Rydberg blockade on a 17-site patch of the square lattice, at detuning Δ = 3

17 atoms sit on a square grid of spacing 1 (dots are empty):
  .  .  .  1  .
  .  .  2  3  4
  .  5  6  7  8
  9 10 11 12 13
  .  . 14 15 16
  .  . 17  .  .
A radius of 1.6 blockades 43 pairs. No such pair may be doubly excited. In units of half the Rabi frequency, H = −Σ σˣᵢ − Δk on the allowed configurations, where k counts excited atoms and Δ = 3. Bound the lowest energy E₀.

Bounds, including those on Hψ/ψ, ⟨k⟩ and the cliques' levels, are rounded outwards (lower ones down, upper ones up). Widths come from the printed bounds.

Keeping the blockade only inside the cliques {1,2}, {3,4,7,8}, {5,6,10,11}, {9}, {12,13,15,16}, {14,17} enlarges the space, which can only lower the energy. Each clique is then a superatom whose drive grows as √size, with lowest level −(3 + √(9 + 4×4))/2 = −4, −(3 + √(9 + 4×2))/2 > −3.562 and −(3 + √(9 + 4×1))/2 > −3.303, so E₀ ≥ −3×4 − 2×3.562 − 3.303 = −22.427.

Off-diagonal elements are ≤ 0, so E₀ ≥ min Hψ/ψ for any ψ > 0 (Barta). The N(k) configurations with k excitations leave at most F(k) atoms free to be excited. Take ψ = 1.32ᵏ. Then Hψ/ψ (last column) is lowest for an excited set that leaves the most free:
k | N | such a set | its free atoms | F | −k/1.32 − 3k − 1.32F ≥
0 | 1 | {} | {1…17} | 17 | −22.44
1 | 17 | {9} | {1,2,3,4,6,7,8,11…17} | 14 | −22.24
2 | 93 | {9,17} | {1,2,3,4,6,7,8,11,12,13,16} | 11 | −22.04
3 | 203 | {9,16,17} | {1,2,3,4,6,7,8,11} | 8 | −21.84
4 | 176 | {1,8,16,17} | {5,6,9,10,11} | 5 | −21.64
5 | 57 | {1,6,8,9,16} | {14,17} | 2 | −21.43
6 | 6 | {1,6,8,9,14,16} | {} | 0 | −22.55
So this ψ gives E₀ ≥ −22.55. From above, ψ = 4.3ᵏ weights the rows by N×18.49ᵏ, mostly k = 4 (5.3%), k = 5 (32.0%) and k = 6 (62.3%). The unrounded weights give ⟨k⟩ ≥ 5.562, so E₀ ≤ −(3 + 2/4.3)⟨k⟩ ≤ −19.27.

Now let ψ be any function of k. Barta gives E₀ ≥ −21.83 if every ratio r(k) = ψ(k+1)/ψ(k) has F(k)r(k) ≤ 21.83 − 3k − k/r(k−1). Rounding each down:
  r(0) = 21.83/17 → 1.284
  r(1) = (21.83 − 3 − 1/1.284)/14 → 1.289
  r(2) = (21.83 − 6 − 2/1.289)/11 → 1.298
  r(3) = (21.83 − 9 − 3/1.298)/8 → 1.314
  r(4) = (21.83 − 12 − 4/1.314)/5 → 1.357
  r(5) = (21.83 − 15 − 5/1.357)/2 → 1.572
and finally 21.83 − 18 − 6/1.572 ≈ 0.013 ≥ 0. This is a tridiagonal eigenproblem with squared off-diagonals (k+1)F(k) = 17, 28, 33, 32, 25, 12. Rayleigh's upper bound replaces F(k) by its mean (k+1)N(k+1)/N(k), giving 17, 2²×93/17 ≈ 21.9, 3²×203/93 ≈ 19.6, 4²×176/203 ≈ 13.9, 5²×57/176 ≈ 8.10, 6²×6/57 ≈ 3.79.

Barta's and Rayleigh's bounds, each optimized separately, with parameters counted after symmetry and widths relative to the 2.3298 that driving provably gains below −18:
  ψ(k), from the two tridiagonal eigenvalues (6 parameters): [−21.8246, −19.3103], 108%
  a factor per excited atom (17 parameters, 0.1 s): [−21.3973, −20.2331], 50%
  × a function of k (22 parameters): [−21.1429, −20.2348], 39%
  × a factor per free atom (36 parameters, 0.3 s): [−20.4858, −20.3108], 7.5%
  × pair factors at distance 2 in the blockade graph (83 parameters, 1 s): [−20.4230, −20.3192], 4.5%
  eigenvector (all 553 configurations): [−20.3299, −20.3298]

Eigenvectors also give E₀ ≥ −19.0013 at Δ = 2.75 and −21.6793 at 3.25. By concavity in Δ, the ground state's ⟨k⟩ lies between 4(20.3298 − 19.0013) = 5.314 and 4(21.6793 − 20.3298) = 5.398. So a measurement finds one of the 6 maximum independent sets with probability ≥ ⟨k⟩ − 5 ≥ 0.314 (numerically 0.51).